Delsarte–Yudin and Cohn–Woo three-point bounds for 7 particles on the sphere S⁴ with the logarithmic repulsion −ln r

N = 7 classical particles lie on the unit sphere in ℝ⁵, and r is the chord between two. The energy E sums −ln r over all 21 pairs, and E₀ is its minimum.

Bounds are rounded outwards (lower ones down, upper ones up). The percentages that pairs and triples leave or close come from the printed bounds.

With t = x·y = 1 − r²/2, a pair has f(t) = −½ ln(2 − 2t). The zonal polynomials of S⁴ are P₁ = t, P₂ = (5t² − 1)/4, P₃ = (7t³ − 3t)/4, P₄ = (21t⁴ − 14t² + 1)/8, … By the addition theorem, each structure factor S_k = 1 + (2/7) Σ_pairs P_k(t) is a sum of squares. For h = Σ c_k P_k,
E = 24.5 c₀ − 3.5 h(1) + Σ_pairs (f − h) + 3.5 Σ_(k≥1) c_k S_k,
so E₀ ≥ 24.5 c₀ − 3.5 h(1) if h ≤ f and c₁, c₂, … ≥ 0.

Where should h touch f? The uniform moments are ⟨t^j⟩ = 0, 1/5, 0, … If S₁ to S_m vanished, a particle's 6 partners would have Σ t^j = 7⟨t^j⟩ − 1 = −1, 2/5, −1, … up to j = m. Rule m, the Gauss or Radau quadrature for these sums, puts w partners at each root t of a polynomial. As f's derivatives are nonnegative, its Hermite interpolant there is an h ≤ f. Each has c_k ≥ 0, and proves E₀ ≥ 3.5 Σ w f. The last column is the rule's own 1 + Σ w P_(m+1)(t), which no real configuration can make negative. All entries are calculated from the unrounded t and w.
m | polynomial | t (w) | f(t) | lower bound | S_(m+1)
1 | 6t + 1 | −1/6 (6) | −0.4236 | −8.897 | −0.29
2 | (t + 1)(25t + 3) | −1 (0.32), −3/25 (5.68) | −0.6931, −0.4032 | −8.7909 | 1.2
At m = 3, 5t² + 20t + 3 has a root outside (−1, 1). Rule 2 has S₄ = 1.9, S₅ = 0.29, S₆ = 1.0, S₇ = 1.0, S₈ = 1.4, and nothing negative up to k = 14, so by duality those degrees add nothing.

For an explicit h of degree 2, round the nodes to −1, −0.1, −0.1 (doubled where h is tangent). Calculated unrounded and shown to 5 decimals, f's divided differences are
order 0: −0.69315, −0.39423, −0.39423
order 1: 0.33213, 0.45455
order 2: 0.13602
h = −0.69315 + 0.33213(t + 1) + 0.13602(t + 1)(t + 0.1)
= −0.34741 + 0.48175t + 0.13602t²
= −0.32021 + 0.48175 P₁ + 0.10881 P₂.
Here f − h = (t + 1)(t + 0.1)² f⁽³⁾(ξ)/6 ≥ 0, h(1) = 0.27035 and E₀ ≥ −8.792.

Could real particles follow rule 2? Call its shells A, B. The polynomials ℓ_a = Σ ℓ_ak P_k that are 1 on shell a and 0 on the others are −0.1364 − 1.1364 P₁, 1.1364 + 1.1364 P₁. Sums of their products would be uniform averages, so a pair in shell c, at t, would carry 7 Σ ℓ_ak ℓ_bk P_k(t)/n_k − ℓ_a(1)δ_bc − ℓ_b(1)δ_ac triangles with the other sides a and b, where n_k = 1, 5 counts harmonics. The table uses the unrounded t and ℓ.
ab on c | Gram determinant | count
AA on A | −4 | 0.868
AB on A | −1.254 | −1.55
BB on A | −0.058 | 7.231
AA on B | −1.254 | −0.087
AB on B | −0.058 | 0.405
BB on B | 0.953 | 4.277
The count is negative for AB on A and AA on B. The count is positive, although a negative determinant forbids the triangle, for AA on A, BB on A and AB on B.

For three distinct particles x, y, z let u = x·y, v = x·z, p = y·z − uv and q = (1 − u²)(1 − v²). The zonal polynomials of the azimuths about x become Q₀ = 1, Q₁ = p, Q₂ = (4p² − q)/3, Q₃ = 2p³ − pq, Q₄ = (16p⁴ − 12p²q + q²)/5, Q₅ = (16p⁵ − 16p³q + 3pq²)/3, … Averaged over triples, M_k[i, j] = 5⟨u^i v^j Q_k⟩ + ⟨u^(i+j) (1 − u²)^k⟩ is positive semidefinite, by the same addition theorem, and the Gram determinant requires q ≥ p². A semidefinite program adds this up to total degree D, and interval arithmetic verifies its bound.
D | moments | nearest shells t (w) with w > 0.06, uncertified | lower bound | seconds
4 | 10 | −1 (0.3), −0.3 (1.3), −0.08 (4.4) | −8.7704 | 0.1
6 | 22 | −0.76 (0.6), −0.17 (3.5), 0.0003 (2) | −8.7612 | 0.3
8 | 40 | −0.98 (0.1), −0.35 (2.3), −0.15 (0.5), −0.0004 (3.1) | −8.75327 | 0.5
10 | 66 | −1 (0.1), −0.34 (2.5), −0.01 (3.4) | −8.75233 | 2.3
12 | 101 | −1 (0.1), −0.34 (2.5), −0.01 (3.4) | −8.75230 | 4.1
14 | 146 | −1 (0.1), −0.35 (2.5), −0.01 (3.3) | −8.75216 | 9.1

The best of 1000 numerical descents has, numerically, 2 kinds of site (4 + 3). Its pairs lie at t = −1/2 (×3), −1/3 (×6), 0 (×12), where f = −0.5493, −0.4904, −0.3466. Its verified energy gives −8.75216 ≤ E₀ ≤ −8.74928. Random positions average −5.806, so the correlation energy (the amount that the upper bound saves) is 2.943. Pairs alone leave 1.4% of the correlation energy. Triples close 49.3% of that at D = 4, 71.4% at D = 6, 90.4% at D = 8, 92.7% at D = 10, 92.7% at D = 12 and 93.1% at D = 14, leaving 0.098%.

At D = 6 the gain over pairs (uncertified) falls to 18% without M₁ and 26% without M₂. It stays above 95% without any one of q ≥ p², M₀ and M₃. At D = 14, S₁ to S₄ are 0, 0.018, 1.4, 1.4 in the relaxed optimum (where 0 means under 10⁻⁴) and 0, 0.0060, 1.5, 1.2 in the trial. On the trial, the certificate's slack comes from M₂ (44%), penalized triangles (40%), M₀ (16%) and smaller terms (under 1%). No pair's slack can exceed the gap, so interval bounds on it show that a ground state has every r ≥ 0.49.